What an optimal T2′ certificate looks like

Example 1: formaldehyde oxide, in 6-31G

Formaldehyde oxide (CH₂O₂, SMILES C=[O+][O-], with its heavy atoms numbered from the left). Its nuclei are fixed at these points, in Å:
C 0.179 −1.065 0
O2 −0.433 0.028 0
O3 0.196 1.156 0
H4 1.261 −1.138 0
H5 −0.443 −1.946 0
We keep 18 electrons in 28 localized RHF/6-31G orbitals, and freeze 6 core electrons. Filled in Hartree–Fock: 1 = σ(C–O2), 2 = πz(C–O2), 3 = σ(C–H4), 4 = σ(C–H5), 5 = sp(O2), 6 = σ(O2–O3), 7 = s(O3), 8 = p(O3), 9 = pz(O3). Empty: 10 = σ*(C–O2), 11 = πz*(C–O2), 12 = σ*(C–H4), 13 = σ*(C–H5), 14 = σ*(O2–O3). Outer (empty, and beyond the valence shells): 15–18 = s, px, py, pz on C; 19–22 = s, px, py, pz on O2; 23–26 = s, px, py, pz on O3; 27 = s on H4; 28 = s on H5.

H is the Hamiltonian in these orbitals, defined by its integrals rounded to doubles, and E₀ is its lowest singlet energy, in this finite basis and not the continuum. Energies are in millihartree, measured from the Hartree–Fock energy, rounded to −188.46007 hartree. Hartree–Fock means the solution that our iterations reach, which need not be the lowest. Bounds are proved, rounding errors included, and other numbers are only computed. The bounds are rounded outwards, and the windows between them come from the printed numbers. A solve can stop short of its optimum, usually by under 0.1 millihartree, so two solves of the same program can differ slightly.

A lower bound L comes from a semidefinite program that writes H − L as a sum of squares, plus terms that vanish at this electron number and spin. The P, Q and G conditions supply the squares O†O in which O is a sum of terms a_p a_q (P), of terms a†_p a†_q (Q), or of terms a†_p a_q and a constant (G). The T2′ condition supplies (C + u)†(C + u) + (C + v)(C + v)†, whose three-body parts cancel. Here C is a sum of cubic terms a†_p a_q a_r, and u and v are sums of single annihilators. We use the doublet part of T2′, in which C has spin ½ and is a sum of terms E_pq a_r, where E_pq = a†_p↑ a_q↑ + a†_p↓ a_q↓. The dual program minimizes the energy over one- and two-electron density matrices that give the vanishing terms a zero mean and no allowed square a negative one. No real state need have these relaxed density matrices. A square's mean is a quadratic form in its coefficients, so each condition says that this form's matrix has no negative eigenvalue. To write it, we normal-order the terms with respect to Hartree–Fock, and count distinct products of spin-orbital operators as orthonormal.

An upper bound comes from a trial state, for which we try two or more choices of orbitals and starting point, suggested by a rough solve with T2′, and keep the most promising. Apart from the bound, we compute the state's second-order perturbation correction, from a random sample of its terms if there are too many to sum. After the rough solve, each solve starts near the trial state's density matrices or from an earlier solution, so a relaxed value that hardly affects the lower bound can stay too close to the trial state's.

A selected-CI trial state of about 1 million determinants in localized orbitals gives E₀ ≤ −375.9, and second-order perturbation theory would lower its energy by 4.9. P, Q and G give E₀ ≥ −487.5, so the window between the bounds is 111.6 wide. Adding T2′ gives E₀ ≥ −386.1, a window of 10.2.

Where the energy is. The pair energy of two occupied orbitals is the mean of the terms of H that move an electron from each into the empty orbitals.
pair (a selection) | in the trial state | relaxed, with P, Q and G | relaxed, with T2′ too
1,2: σ(C–O2), πz(C–O2) | −23.5 | −28.6 | −23.9
2,2: πz(C–O2), πz(C–O2) | −25.6 | −29.2 | −25.6
3,3: σ(C–H4), σ(C–H4) | −18.2 | −24.8 | −18.7
4,4: σ(C–H5), σ(C–H5) | −18.2 | −24.6 | −18.7
6,6: σ(O2–O3), σ(O2–O3) | −19.0 | −24.2 | −19.6
6,9: σ(O2–O3), pz(O3) | −19.0 | −21.9 | −19.3
9,9: pz(O3), pz(O3) | −17.8 | −21.1 | −17.9

Where the slack is. The certificate isn't unique, since a conserved quantity such as N̂ times an annihilator can be moved between C and u and v. We move all of those out of C, which makes its coefficients traceless. A block's weight is the sum of its squared coefficients, its rank counts its orthogonal squares that weigh over 1 millihartree, and its slack is the mean of its squares in the trial state. The slacks add up to the window, apart from rounding. A spin multiplet of squares counts once in the rank, and in full in the weight. With T2′, the ranks can depend on how many squares our solver starts with, and need not be what the optimum requires. With P, Q and G alone:
block | rank | weight | slack
singlet P | 180 | 13000 | 8.65
triplet P | 130 | 27000 | 9.97
singlet Q | 31 | 3200 | 9.09
triplet Q | 10 | 1500 | 3.65
singlet G | 182 | 36000 | 60.86
triplet G | 108 | 15000 | 19.27
With T2′:
block | rank | weight | slack
singlet P | 73 | 5400 | 0.10
triplet P | 47 | 3100 | 0.01
singlet Q | 8 | 810 | 0.27
triplet Q | 0 | under 1 | 0.00
singlet G | 23 | 3400 | 1.53
triplet G | 11 | 240 | 0.01
T2′ | 30 | 45000 | 8.12

Dressed annihilators. The Hartree–Fock state is annihilated by a_s if s is empty and by a†_s if s is filled. So call a_s the leading term of s, in u if s is empty and in v if it is filled. Let Z be the Gram matrix of the T2′ squares' coefficients, shared equally between the two spins, and let W be its block on the leading terms. Column s of Z W⁻¹ defines a square τ_s with the coefficient 1 on the leading term of s and 0 on the other leading terms. With no repulsion, W could be f − μ on the empty orbitals and μ − f on the filled ones, for the Fock matrix f and a Fermi level μ. The table compares them, for the valence orbitals and one outer orbital of each type. It then gives, in thousandths, the trial state's mean of the leading term's square alone (n_s or 1 − n_s, for one spin), its mean of τ_s, and the mean of τ_s at the relaxed density matrices of P, Q and G, where a negative value is a violation. We start the solver with each W_ss near |f_ss − μ|. We stop it once the bound has settled, so a W_ss that hardly affects the bound can still be well off its optimal value.
orbital (a selection) | f_ss | W_ss | leading term alone | τ_s | τ_s, relaxed
1 σ(C–O2) | −1269 | 835 | 13.0 | 0.41 | −7.8
2 πz(C–O2) | −640 | 307 | 43.9 | 1.09 | −13.4
3 σ(C–H4) | −797 | 433 | 13.9 | 0.45 | −8.6
4 σ(C–H5) | −796 | 438 | 14.2 | 0.47 | −9.0
5 sp(O2) | −811 | 397 | 11.1 | 0.70 | −3.7
6 σ(O2–O3) | −1125 | 725 | 23.9 | 0.58 | −8.5
7 s(O3) | −1010 | 592 | 9.5 | 0.41 | −6.9
8 p(O3) | −456 | 60 | 10.8 | 2.03 | 12.5
9 pz(O3) | −432 | 103 | 71.0 | 3.73 | −21.4
10 σ*(C–O2) | 641 | 485 | 13.4 | 0.48 | −7.9
11 πz*(C–O2) | 92 | 32 | 101.8 | 5.66 | −29.4
12 σ*(C–H4) | 560 | 469 | 11.4 | 0.35 | −4.9
13 σ*(C–H5) | 559 | 466 | 10.7 | 0.30 | −3.9
14 σ*(O2–O3) | 504 | 286 | 29.5 | 0.86 | −11.1
15 outer s(C) | 879 | 802 | 1.3 | 0.10 | −0.6
16 outer px(C) | 836 | 766 | 1.5 | 0.11 | −0.3
19 outer s(O2) | 1790 | 1611 | 2.5 | 0.10 | −0.9
20 outer px(O2) | 1308 | 1141 | 5.1 | 0.15 | −1.2
27 outer s(H4) | 798 | 737 | 1.3 | 0.10 | −0.1

Off the diagonal:
orbitals (a selection) | f_st | W_st
6,7 (occupied) | −318 | 269
1,6 (occupied) | −230 | 199
1,5 (occupied) | −205 | 188
5,6 (occupied) | −188 | 169
13,28 (empty) | 393 | 325
12,27 (empty) | 381 | 317
10,17 (empty) | −222 | −173
10,19 (empty) | 174 | 148

Double excitations. If the state has the amplitude t on the excitation i↑ j↓ → a↑ b↓, then to first order τ_a needs the term −t E_bj a_i and τ_i the term t E_jb a_a, in order to vanish on it. First-order perturbation theory with the diagonal of f gives t = −(ai|bj)/Δ, where Δ = f_aa + f_bb − f_ii − f_jj. The trial state's counterpart is ⟨a†_a↑ a†_b↓ a_j↓ a_i↑⟩.
i,j → a,b (a selection) | (ai|bj) | Δ | first-order t | trial state | coefficient in τ_a | in τ_i
1,1 → 10,10: σ(C–O2), σ(C–O2) → σ*(C–O2), σ*(C–O2) | 176 | 3820 | −0.046 | −0.053 | 0.051 | −0.055
1,2 → 10,11: σ(C–O2), πz(C–O2) → σ*(C–O2), πz*(C–O2) | 127 | 2642 | −0.048 | −0.043 | 0.051 | −0.055
2,2 → 11,11: πz(C–O2), πz(C–O2) → πz*(C–O2), πz*(C–O2) | 154 | 1464 | −0.105 | −0.128 | 0.122 | −0.158
2,9 → 11,11: πz(C–O2), pz(O3) → πz*(C–O2), πz*(C–O2) | −24 | 1256 | 0.019 | 0.079 | −0.119 | 0.081
3,3 → 12,12: σ(C–H4), σ(C–H4) → σ*(C–H4), σ*(C–H4) | 158 | 2714 | −0.058 | −0.078 | 0.069 | −0.065
4,4 → 13,13: σ(C–H5), σ(C–H5) → σ*(C–H5), σ*(C–H5) | 158 | 2710 | −0.058 | −0.079 | 0.071 | −0.063
5,5 → 20,20: sp(O2), sp(O2) → outer px(O2), outer px(O2) | 104 | 4238 | −0.025 | −0.030 | 0.032 | −0.024
6,6 → 14,14: σ(O2–O3), σ(O2–O3) → σ*(O2–O3), σ*(O2–O3) | 202 | 3258 | −0.062 | −0.076 | 0.072 | −0.080
7,7 → 14,14: s(O3), s(O3) → σ*(O2–O3), σ*(O2–O3) | 95 | 3028 | −0.031 | −0.037 | 0.042 | −0.057
8,8 → 24,24: p(O3), p(O3) → outer px(O3), outer px(O3) | 120 | 3482 | −0.034 | −0.038 | 0.038 | −0.020
9,6 → 11,14: pz(O3), σ(O2–O3) → πz*(C–O2), σ*(O2–O3) | −68 | 2153 | 0.032 | 0.051 | −0.055 | 0.056
9,9 → 11,11: pz(O3), pz(O3) → πz*(C–O2), πz*(C–O2) | 68 | 1048 | −0.065 | −0.119 | 0.101 | −0.116
9,9 → 11,26: pz(O3), pz(O3) → πz*(C–O2), outer pz(O3) | −56 | 2215 | 0.025 | 0.029 | −0.011 | 0.018
9,9 → 26,26: pz(O3), pz(O3) → outer pz(O3), outer pz(O3) | 137 | 3382 | −0.041 | −0.034 | 0.046 | −0.003

Other terms. These are the largest coefficients of E_pq a_r in some of the τ_s. Before each we give the integral (sr|pq), to which its product with a†_s contributes.

τ_6, led by σ(O2–O3):
p,q,r | (sr|pq) | coefficient
8,8,14: p(O3), p(O3), σ*(O2–O3) | −151 | 0.12
24,24,14: outer px(O3), outer px(O3), σ*(O2–O3) | −120 | 0.11
25,25,14: outer py(O3), outer py(O3), σ*(O2–O3) | −121 | 0.11
7,7,14: s(O3), s(O3), σ*(O2–O3) | −165 | 0.11
26,26,14: outer pz(O3), outer pz(O3), σ*(O2–O3) | −119 | 0.10
23,23,14: outer s(O3), outer s(O3), σ*(O2–O3) | −103 | 0.10
9,9,14: pz(O3), pz(O3), σ*(O2–O3) | −132 | 0.09
5,5,14: sp(O2), sp(O2), σ*(O2–O3) | 175 | −0.09

τ_9, led by pz(O3):
p,q,r | (sr|pq) | coefficient
8,8,11: p(O3), p(O3), πz*(C–O2) | 132 | −0.46
7,7,11: s(O3), s(O3), πz*(C–O2) | 152 | −0.45
24,24,11: outer px(O3), outer px(O3), πz*(C–O2) | 105 | −0.41
23,23,11: outer s(O3), outer s(O3), πz*(C–O2) | 104 | −0.38
7,7,9: s(O3), s(O3), pz(O3) | 702 | −0.38
7,9,7: s(O3), pz(O3), s(O3) | 133 | −0.37
23,23,9: outer s(O3), outer s(O3), pz(O3) | 573 | −0.36
25,25,11: outer py(O3), outer py(O3), πz*(C–O2) | 100 | −0.35

τ_10, led by σ*(C–O2):
p,q,r | (sr|pq) | coefficient
1,1,10: σ(C–O2), σ(C–O2), σ*(C–O2) | 743 | 0.06
5,5,1: sp(O2), sp(O2), σ(C–O2) | −170 | −0.05
3,3,1: σ(C–H4), σ(C–H4), σ(C–O2) | 80 | 0.05
11,2,1: πz*(C–O2), πz(C–O2), σ(C–O2) | 127 | 0.05
10,1,1: σ*(C–O2), σ(C–O2), σ(C–O2) | 176 | 0.05
4,4,1: σ(C–H5), σ(C–H5), σ(C–O2) | 76 | 0.05
5,5,5: sp(O2), sp(O2), sp(O2) | 13 | 0.05
2,11,1: πz(C–O2), πz*(C–O2), σ(C–O2) | 127 | 0.05

τ_11, led by πz*(C–O2):
p,q,r | (sr|pq) | coefficient
7,7,9: s(O3), s(O3), pz(O3) | 152 | 0.57
23,23,9: outer s(O3), outer s(O3), pz(O3) | 104 | 0.50
8,8,9: p(O3), p(O3), pz(O3) | 132 | 0.50
24,24,9: outer px(O3), outer px(O3), pz(O3) | 105 | 0.46
25,25,9: outer py(O3), outer py(O3), pz(O3) | 100 | 0.44
26,26,9: outer pz(O3), outer pz(O3), pz(O3) | 121 | 0.40
7,9,7: s(O3), pz(O3), s(O3) | 45 | 0.39
9,9,9: pz(O3), pz(O3), pz(O3) | 134 | 0.38

How the squares rebuild H. The term a†_s↑ a†_p↓ a_q↓ a_r↑ has the coefficient (sr|pq) in H. The T2′ squares supply it through products of a cubic term with a single operator from u or v, which can carry any of the four indices, and through products of two cubic terms. Up to rounding, the parts in each row add up to the integral.
integral (a selection) | value | single s | single r | single p | single q | two cubic terms | P | Q and G
(1,10|1,10) | 176 | 42 | 29 | 42 | 29 | 1 | 1 | 33
(2,11|22,11) | −79 | −16 | −1 | −27 | 1 | −16 | 1 | −21
(6,14|6,14) | 202 | 50 | 23 | 50 | 23 | 13 | 0 | 43
(7,8|7,8) | 147 | 21 | 6 | 21 | 6 | 5 | 0 | 89
(7,8|23,24) | 89 | 38 | 6 | 7 | 20 | 16 | 0 | 0
(7,9|7,9) | 133 | 46 | 2 | 46 | 2 | 2 | 0 | 34
(7,9|23,26) | 98 | 52 | 10 | 4 | 17 | 14 | 0 | 0
(12,27|12,27) | 85 | −5 | −12 | −5 | −12 | −4 | 123 | 1
(23,26|23,26) | 94 | 0 | 13 | 0 | 13 | 21 | 47 | 0

Example 2: formaldehyde oxide with its C–O2–O3 angle at 105°, in 6-31G

The definitions and methods carry over from above, with every symbol now referring to this example.

Formaldehyde oxide (CH₂O₂, SMILES C=[O+][O-], with its heavy atoms numbered from the left), with its C–O2–O3 angle set to 105°. Its nuclei are fixed at these points, in Å:
C 0.227 −0.967 0
O2 −0.541 0.024 0
O3 0.24 1.052 0
H4 1.307 −0.878 0
H5 −0.259 −1.93 0
We keep 18 electrons in 28 localized RHF/6-31G orbitals, and freeze 6 core electrons. Filled in Hartree–Fock: 1 = σ(C–O2), 2 = πz(C–O2), 3 = σ(C–H4), 4 = σ(C–H5), 5 = sp(O2), 6 = σ(O2–O3), 7 = s(O3), 8 = p(O3), 9 = pz(O3). Empty: 10 = σ*(C–O2), 11 = πz*(C–O2), 12 = σ*(C–H4), 13 = σ*(C–H5), 14 = σ*(O2–O3). Outer (empty, and beyond the valence shells): 15–18 = s, px, py, pz on C; 19–22 = s, px, py, pz on O2; 23–26 = s, px, py, pz on O3; 27 = s on H4; 28 = s on H5.

Energies are in millihartree, measured from the Hartree–Fock energy, rounded to −188.44047 hartree.

A selected-CI trial state of about 2 million determinants in localized orbitals gives E₀ ≤ −375.8, and second-order perturbation theory would lower its energy by 4.1. P, Q and G give E₀ ≥ −487.4, so the window between the bounds is 111.6 wide. Adding T2′ gives E₀ ≥ −384.6, a window of 8.8.

Where the energy is.
pair (a selection) | in the trial state | relaxed, with P, Q and G | relaxed, with T2′ too
1,1: σ(C–O2), σ(C–O2) | −13.5 | −19.3 | −13.8
1,2: σ(C–O2), πz(C–O2) | −24.1 | −29.0 | −24.4
2,2: πz(C–O2), πz(C–O2) | −26.4 | −29.5 | −26.2
2,5: πz(C–O2), sp(O2) | −14.6 | −19.0 | −15.1
2,6: πz(C–O2), σ(O2–O3) | −14.7 | −18.6 | −15.1
3,3: σ(C–H4), σ(C–H4) | −18.4 | −25.0 | −18.8
4,4: σ(C–H5), σ(C–H5) | −18.3 | −24.6 | −18.7
6,6: σ(O2–O3), σ(O2–O3) | −19.7 | −24.5 | −20.2
6,9: σ(O2–O3), pz(O3) | −17.6 | −20.2 | −17.8
8,9: p(O3), pz(O3) | −16.4 | −16.9 | −16.7
9,9: pz(O3), pz(O3) | −15.3 | −18.3 | −15.4

Where the slack is. With P, Q and G alone:
block | rank | weight | slack
singlet P | 179 | 13000 | 8.64
triplet P | 129 | 27000 | 10.34
singlet Q | 31 | 3200 | 9.16
triplet Q | 9 | 1500 | 3.75
singlet G | 185 | 36000 | 60.37
triplet G | 108 | 15000 | 19.28
With T2′:
block | rank | weight | slack
singlet P | 73 | 5400 | 0.09
triplet P | 48 | 3100 | 0.01
singlet Q | 9 | 930 | 0.35
triplet Q | 0 | under 1 | 0.00
singlet G | 26 | 3500 | 1.31
triplet G | 10 | 250 | 0.01
T2′ | 32 | 45000 | 6.92

Dressed annihilators. Here W is nearly singular, so in forming the τ_s we don't count the leading term of 8.
orbital (a selection) | f_ss | W_ss | leading term alone | τ_s | τ_s, relaxed
1 σ(C–O2) | −1263 | 822 | 13.3 | 0.31 | −8.0
2 πz(C–O2) | −643 | 306 | 48.4 | 1.19 | −14.0
3 σ(C–H4) | −800 | 425 | 14.5 | 0.39 | −9.1
4 σ(C–H5) | −798 | 426 | 14.3 | 0.39 | −8.8
5 sp(O2) | −854 | 438 | 11.1 | 0.48 | −7.5
6 σ(O2–O3) | −1095 | 693 | 24.9 | 0.54 | −8.8
7 s(O3) | −1003 | 578 | 9.7 | 0.38 | −7.2
8 p(O3) | −450 | 47 | 11.0 | – | –
9 pz(O3) | −429 | 86 | 78.2 | 4.90 | −20.0
10 σ*(C–O2) | 622 | 472 | 13.8 | 0.39 | −7.7
11 πz*(C–O2) | 84 | 26 | 113.1 | 8.42 | −32.7
12 σ*(C–H4) | 558 | 470 | 11.7 | 0.28 | −4.7
13 σ*(C–H5) | 562 | 479 | 11.4 | 0.29 | −5.0
14 σ*(O2–O3) | 501 | 285 | 30.2 | 0.76 | −11.6
15 outer s(C) | 884 | 813 | 1.3 | 0.08 | −0.6
16 outer px(C) | 807 | 745 | 1.5 | 0.09 | −0.3
19 outer s(O2) | 1830 | 1651 | 2.7 | 0.08 | −0.9
20 outer px(O2) | 1276 | 1114 | 4.6 | 0.11 | −1.0
27 outer s(H4) | 814 | 748 | 1.3 | 0.08 | −0.1

Off the diagonal:
orbitals (a selection) | f_st | W_st
6,7 (occupied) | −318 | 269
1,6 (occupied) | −249 | 216
1,5 (occupied) | −221 | 202
5,6 (occupied) | −190 | 169
13,28 (empty) | 392 | 324
12,27 (empty) | 382 | 317
19,20 (empty) | 207 | 202
10,17 (empty) | −200 | −155

Double excitations.
i,j → a,b (a selection) | (ai|bj) | Δ | first-order t | trial state | coefficient in τ_a | in τ_i
1,1 → 10,10: σ(C–O2), σ(C–O2) → σ*(C–O2), σ*(C–O2) | 178 | 3770 | −0.047 | −0.054 | 0.053 | −0.055
1,2 → 10,11: σ(C–O2), πz(C–O2) → σ*(C–O2), πz*(C–O2) | 128 | 2612 | −0.049 | −0.043 | 0.053 | −0.054
2,2 → 11,11: πz(C–O2), πz(C–O2) → πz*(C–O2), πz*(C–O2) | 154 | 1454 | −0.106 | −0.132 | 0.121 | −0.161
2,6 → 11,14: πz(C–O2), σ(O2–O3) → πz*(C–O2), σ*(O2–O3) | −71 | 2323 | 0.031 | 0.027 | −0.003 | 0.030
2,9 → 11,11: πz(C–O2), pz(O3) → πz*(C–O2), πz*(C–O2) | −22 | 1240 | 0.018 | 0.082 | −0.134 | 0.084
3,3 → 12,12: σ(C–H4), σ(C–H4) → σ*(C–H4), σ*(C–H4) | 158 | 2716 | −0.058 | −0.079 | 0.070 | −0.064
3,3 → 27,27: σ(C–H4), σ(C–H4) → outer s(H4), outer s(H4) | 67 | 3228 | −0.021 | −0.023 | 0.021 | −0.017
4,4 → 13,13: σ(C–H5), σ(C–H5) → σ*(C–H5), σ*(C–H5) | 159 | 2720 | −0.058 | −0.079 | 0.070 | −0.065
4,4 → 28,28: σ(C–H5), σ(C–H5) → outer s(H5), outer s(H5) | 70 | 3174 | −0.022 | −0.024 | 0.022 | −0.018
6,6 → 14,14: σ(O2–O3), σ(O2–O3) → σ*(O2–O3), σ*(O2–O3) | 204 | 3192 | −0.064 | −0.078 | 0.075 | −0.083
7,7 → 14,14: s(O3), s(O3) → σ*(O2–O3), σ*(O2–O3) | 94 | 3008 | −0.031 | −0.037 | 0.043 | −0.058
8,8 → 14,14: p(O3), p(O3) → σ*(O2–O3), σ*(O2–O3) | 34 | 1902 | −0.018 | −0.025 | 0.033 | –
8,8 → 24,24: p(O3), p(O3) → outer px(O3), outer px(O3) | 95 | 3500 | −0.027 | −0.030 | 0.031 | –
8,9 → 24,26: p(O3), pz(O3) → outer px(O3), outer pz(O3) | 88 | 3441 | −0.026 | −0.023 | 0.028 | –
9,6 → 11,14: pz(O3), σ(O2–O3) → πz*(C–O2), σ*(O2–O3) | −59 | 2109 | 0.028 | 0.050 | −0.051 | 0.054
9,9 → 11,11: pz(O3), pz(O3) → πz*(C–O2), πz*(C–O2) | 52 | 1026 | −0.051 | −0.111 | 0.097 | −0.102
9,9 → 11,26: pz(O3), pz(O3) → πz*(C–O2), outer pz(O3) | −50 | 2204 | 0.023 | 0.028 | −0.001 | 0.013
9,9 → 26,26: pz(O3), pz(O3) → outer pz(O3), outer pz(O3) | 143 | 3382 | −0.042 | −0.036 | 0.049 | 0.007

Other terms.

τ_6, led by σ(O2–O3):
p,q,r | (sr|pq) | coefficient
8,8,14: p(O3), p(O3), σ*(O2–O3) | −156 | 0.12
25,25,14: outer py(O3), outer py(O3), σ*(O2–O3) | −124 | 0.12
24,24,14: outer px(O3), outer px(O3), σ*(O2–O3) | −123 | 0.11
7,7,14: s(O3), s(O3), σ*(O2–O3) | −168 | 0.11
26,26,14: outer pz(O3), outer pz(O3), σ*(O2–O3) | −123 | 0.10
23,23,14: outer s(O3), outer s(O3), σ*(O2–O3) | −106 | 0.10
9,9,14: pz(O3), pz(O3), σ*(O2–O3) | −141 | 0.10
5,5,14: sp(O2), sp(O2), σ*(O2–O3) | 180 | −0.10

τ_14, led by σ*(O2–O3):
p,q,r | (sr|pq) | coefficient
7,7,7: s(O3), s(O3), s(O3) | 48 | 0.14
7,7,6: s(O3), s(O3), σ(O2–O3) | −168 | −0.10
6,6,14: σ(O2–O3), σ(O2–O3), σ*(O2–O3) | 732 | 0.10
9,9,6: pz(O3), pz(O3), σ(O2–O3) | −141 | −0.09
7,7,14: s(O3), s(O3), σ*(O2–O3) | 658 | 0.09
5,5,6: sp(O2), sp(O2), σ(O2–O3) | 180 | 0.09
8,8,6: p(O3), p(O3), σ(O2–O3) | −156 | −0.08
14,14,14: σ*(O2–O3), σ*(O2–O3), σ*(O2–O3) | 763 | 0.08

How the squares rebuild H.
integral (a selection) | value | single s | single r | single p | single q | two cubic terms | P | Q and G
(1,10|1,10) | 178 | 42 | 29 | 42 | 29 | 1 | 1 | 35
(2,11|22,11) | −77 | −16 | 0 | −25 | 1 | −16 | 1 | −21
(3,27|12,27) | −70 | −12 | −21 | 1 | −23 | 2 | −18 | −1
(6,14|6,14) | 204 | 49 | 24 | 49 | 24 | 13 | 0 | 45
(7,8|7,8) | 147 | 20 | 4 | 20 | 4 | 6 | 0 | 94
(7,8|23,24) | 78 | 34 | 4 | 6 | 19 | 15 | 0 | 1
(7,9|7,9) | 137 | 47 | 2 | 47 | 2 | 3 | 0 | 35
(7,9|23,26) | 99 | 53 | 10 | 5 | 18 | 13 | 0 | 0
(12,27|12,27) | 87 | −5 | −13 | −5 | −13 | −5 | 127 | 1
(23,26|23,26) | 93 | 1 | 13 | 1 | 13 | 23 | 43 | 0